Lowest level of a dodecomino with free and attractive walls

· A · · ·
B C D E F
G H I J K
· L · · ·

In the union of these 12 unit squares, a particle has the energy ∫|∇ψ|² + ∮αψ², so that ∂ψ/∂n + αψ = 0 on the boundary. Here α = −0.5 along the left of L and the top of DEF; and α = 0 (free, or Neumann) on every other wall. Bound the lowest eigenvalue λ, in the continuum. Also bound s = ∫ψ² over the walls with α = −0.5, for the normalized ground state.

Bounds are rounded outwards (lower ones down, upper ones up). Gaps and the bounds on s come from the printed numbers.

A constant ψ gives λ ≤ (−0.5×4)/12 = −1/6. Along a straight run of squares, the energy per unit probability is at least the lowest level of an interval with the same length and end coefficients.

direction | runs | length | α at the ends | level ≥
along x | A | 1 | 0, 0 | 0
along x | BCDEF, GHIJK | 5 | 0, 0 | 0
along x | L | 1 | −0.5, 0 | −0.5956
along y | ACHL | 4 | 0, 0 | 0
along y | BG | 2 | 0, 0 | 0
along y | DI, EJ, FK | 2 | −0.5, 0 | −0.3599

No square's two runs are cheaper than L's, so slicing gives λ ≥ −0.5956.

From above, try a piecewise bilinear ψ with these corner values:

 ·  5  5  ·  ·  ·
 5  5  7 12 14 15
 5  5  6  8  9 10
 5  6  6  7  8  8
 ·  8  6  ·  ·  ·

Summed over A to L, ∫|∇ψ|² = (16 + 0 + 16 + 120 + 136 + 156 + 4 + 4 + 16 + 12 + 16 + 16)/6 = 256/3 and ∫ψ² = (1096 + 900 + 1198 + 2508 + 4228 + 5262 + 994 + 1192 + 1648 + 2310 + 2764 + 1528)/36 = 6407/9. The integral of ψ² is 1564/3 where α = −0.5. So λ ≤ −1578/6407 ≤ −0.2462.

Hersch's method gives each shared edge its own number p, and adds p∫ψ² over that edge to the energy on one side and −p∫ψ² on the other, which changes nothing in total. Each square then separates into intervals with these Robin coefficients at their ends (α at walls), and λ is at least the lowest square's level. The table gives each interval's two coefficients and its ground state, with rounded constants and coordinates measured within the square, and adds up the exact levels, each rounded down.

square | x ends: ground state | y ends: ground state | level ≥
A | (0, 0): 1 | (−0.249, 0): cosh(0.521(1−y)) | −0.2712
B | (0, −0.162): cosh(0.414x) | (−0.097, 0): cosh(0.317(1−y)) | −0.1712 − 0.1003 = −0.2715
C | (0.162, −0.556): cosh(0.745x + 0.22) | (0.05, 0.249): cos(0.532y − 0.094) | −0.5544 + 0.2827 = −0.2717
D | (0.556, −0.219): cos(0.440x − 0.90) | (0.17, −0.5): cosh(0.682y + 0.25) | 0.1932 − 0.4646 = −0.2714
E | (0.219, −0.093): cos(0.318x − 0.60) | (0.303, −0.5): cosh(0.610y + 0.54) | 0.1013 − 0.3724 = −0.2711
F | (0.093, 0): cos(0.300(1−x)) | (0.319, −0.5): cosh(0.602y + 0.59) | 0.0901 − 0.3619 = −0.2718
G | (0, −0.326): cosh(0.604x) | (0, 0.097): cos(0.307y) | −0.3647 + 0.0939 = −0.2708
H | (0.326, −0.095): cos(0.431x − 0.65) | (−0.364, −0.05): cosh(0.676(1−y) − 0.074) | 0.1855 − 0.4571 = −0.2716
I | (0.095, −0.168): cosh(0.302x + 0.33) | (0, −0.17): cosh(0.424y) | −0.0912 − 0.1801 = −0.2713
J | (0.168, −0.087): cos(0.254x − 0.58) | (0, −0.303): cosh(0.580y) | 0.0646 − 0.3363 = −0.2717
K | (0.087, 0): cos(0.291(1−x)) | (0, −0.319): cosh(0.597y) | 0.0845 − 0.3560 = −0.2715
L | (−0.5, 0): cosh(0.772(1−x)) | (0, 0.364): cos(0.569y) | −0.5956 + 0.3238 = −0.2718

Hence λ ≥ −0.2718, set by F and L. Subdividing tightens this. Each row below uses the optimal p on its grid for the lower bound, and Rayleigh–Ritz with piecewise biquadratic functions for the upper one. Graded parts grow as 1:3:5:… from both ends.

parts per side | numbers p | functions | lower | upper | gap/(−upper) | time
1 | 15 | 67 | −0.2714 | −0.2624 | 3.4% | 10 ms
2 equal | 78 | 229 | −0.2671 | −0.2634 | 1.4% | 30 ms
4 graded | 348 | 841 | −0.2650 | −0.2639 | 0.42% | 50 ms
8 graded | 1464 | 3217 | −0.26429 | −0.26400 | 0.11% | 0.2 s
16 graded | 6000 | 12577 | −0.264094 | −0.264022 | 0.027% | 0.9 s

If α = −0.5 is changed to β, the old ground state shows that the new level is at most −0.264022 + (β + 0.5)s.

β | lower | upper | hence
−0.75 | −0.51559 | −0.51536 | s ≤ 1.01
−0.55 | −0.30603 | −0.30587 | s ≤ 0.841
−0.45 | −0.22590 | −0.22578 | s ≥ 0.762
−0.25 | −0.10336 | −0.10331 | s ≥ 0.642

The best biquadratic trial state has s = 0.800, with 88.0% along the top of DEF and 12.0% along the left of L.